The 1sσ level of LiHe⁴⁺ at R = 2 bohr

An electron in ℝ³ has H = −½Δ − 3/r_A − 2/r_B in atomic units, with A and B fixed 2 apart. In ξ = (r_A+r_B)/2 and η = (r_B−r_A)/2, 1sσ has axial angular momentum m = 0, no node in ξ and no node in η. We enclose the 1sσ eigenvalue E.

Bounds are rounded outwards (lower ones down, upper ones up). Gaps and percentages come from the printed numbers, unless stated otherwise.

At R = 0 the level is the 1s state of charge 5, at −25/2. At large R, 1sσ becomes A's n = 1 parabolic state with n₁ = 0, n₂ = 0, at −9/2. The multipole series −9/2 − 2/R estimates −5.5000, without proof.

With E = −(1/2)p², 2r_Ar_B(H−E) splits into
X = −∂(ξ²−1)∂ + p²(ξ²−1) − 10ξ on ξ > 1 and Y = −∂(1−η²)∂ + p²(1−η²) − 2η on |η| < 1.
Let α be X's lowest eigenvalue, and β Y's lowest. Both grow with p, and they cancel at the p of 1sσ. So any p and λ with α ≥ λ ≥ −β prove E ≥ −(1/2)p², and the reverse inequalities prove the reverse.

For a lower bound take p = 3.33 and λ = −3.87, and put ν = 10/2p = 500/333 and x = 6.66(ξ−1). Expand in Laguerre functions, f = e^(−x/2) Σ cₖLₖ(x). X is the diagonal 13.32(k+1/2) − ν(ν−1) − 10, plus D†D with D = x d/dx + x/2 − 167/333. D†D is a sum of squares that link neighbouring k. Dropping the squares that reach k ≥ 2 can only lower X + 3.87. It leaves a diagonal tail ≥ 26.4 and this form, exact in the proof and rounded here:
−0.2230c₀² + 13.10c₁² + (0.5015c₀ + c₁)².
Gaussian elimination, here and below on the exact form, gives the pivots 0.0285 (c₀), 5.27 (c₁). Each negative one counts an eigenvalue under λ, and with no negative pivot, α ≥ −3.87.

On series Σ (2l+1)uₗPₗ(η) of Legendre polynomials, Y − 3.87 has the form Σ [(2l+1)(l²+l−5.87)uₗ² + 2(l+1)(uₗ−uₗ₊₁)² + 11.0889(l+1)(l+2)(uₗ−uₗ₊₂)²/(2l+3)]. Dropping the squares that reach l ≥ 6 leaves a tail ≥ 36.13 and this symmetric 6×6 band matrix:
l | diagonal | to l+1 | to l+2 | pivot
0 | 3.523 | −2 | −7.393 | 3.52
1 | 7.697 | −4 | −13.31 | 6.56
2 | 37.05 | −6 | −19.01 | 11.3
3 | 94.86 | −8 | −24.64 | 22.6
4 | 164.2 | −10 | – | 38.1
5 | 300.1 | – | – | 178
With no negative pivot, β ≥ 3.87 and E ≥ −(1/2)(3.33)² ≥ −5.545.

For an upper bound keep every square, but set the coefficients with k ≥ 2 or l ≥ 6 to zero, which can only raise α and β. At p = 3.31, λ = −3.9 and ν = 500/331, X + 3.9 gives
−0.2513c₀² + 12.99c₁² + (0.5106c₀ + c₁)² + (−0.4894c₁)²,
which is about −0.41 at (c₀, c₁) = (17, −1), so α < −3.9. Y − 3.9 gives Σ [(2l+1)(l²+l−5.9)uₗ² + 2(l+1)(uₗ−uₗ₊₁)² + 10.9561(l+1)(l+2)(uₗ−uₗ₊₂)²/(2l+3)], which is about −10 at (u₀, u₁, u₂, u₃, u₄, u₅) = (24, 15, 7, 3, 1, 0). So β < 3.9 and E < −5.478.

Keeping N Laguerre and L Legendre terms, and tuning p, gives these bounds on E. The spreads are the distances between the two bounds on α, and on β, at the true p.
N | L | α spread | β spread | lower | upper | gap/(−E) | time
0 | 0 | – | – | −17.7 | none | – | 8 ms
2 | 2 | 0.0003 | 6 | −14.6 | −4.5 | 183% | 10 ms
2 | 4 | 0.0003 | 1 | −6.57 | −5.44 | 21% | 10 ms
2 | 6 | 0.0003 | 0.02 | −5.523 | −5.508 | 0.27% | 8 ms
2 | 8 | 0.0003 | 7×10⁻⁵ | −5.50964 | −5.50934 | 0.0054% | 20 ms
3 | 10 | 3×10⁻⁶ | 1×10⁻⁷ | −5.5093753 | −5.5093730 | 4.2×10⁻⁵% | 20 ms
4 | 10 | 6×10⁻⁸ | 1×10⁻⁷ | −5.50937351 | −5.50937338 | 2.4×10⁻⁶% | 9 ms
The first row, with no squares, solves 2p + 5/p − 25/p² = 12. With long cuts but one whole group of squares omitted, the bound is −13.9 without p²(1−η²) (152% too low), −5.88 without 2(1−η) (6.7% too low) and −5.68 without D†D (3.1% too low). The estimate −5.5000 was 0.17% too high.

Uncertified, the eigenfunctions of X and Y for 1sσ have ⟨ξ⟩ = 1.162, ⟨ξ²⟩ = 1.375, ⟨η⟩ = 0.822 and ⟨η²⟩ = 0.711. So ⟨1/r_A⟩ = (1.162 + 0.822)/(1.375 − 0.711) = 2.99, ⟨1/r_B⟩ = (1.162 − 0.822)/(1.375 − 0.711) = 0.512. Their unrounded values give ⟨−½Δ⟩ = 4.46 and, by the virial theorem, dE/dR = 0.52.

Changing B's charge at R = 2, cuts that reach a gap of 0.01% before rounding give:
Z_B | p | N | L | E
0 | 3.0 | 1 | 8 | [−4.5001, −4.4999]
0.5 | 3.1 | 2 | 8 | [−4.7506, −4.7504]
1 | 3.2 | 2 | 8 | [−5.0023, −5.0020]
1.5 | 3.2 | 2 | 8 | [−5.2551, −5.2548]
2 | 3.3 | 2 | 8 | [−5.5097, −5.5093]
2.5 | 3.4 | 2 | 8 | [−5.7678, −5.7674]
3 | 3.5 | 2 | 4 | [−6.1080, −6.1077]
The lowest m = 0 level is concave in Z_B, with slope −⟨1/r_B⟩, so the chords beside 2 prove 0.508 ≤ ⟨1/r_B⟩ ≤ 0.517.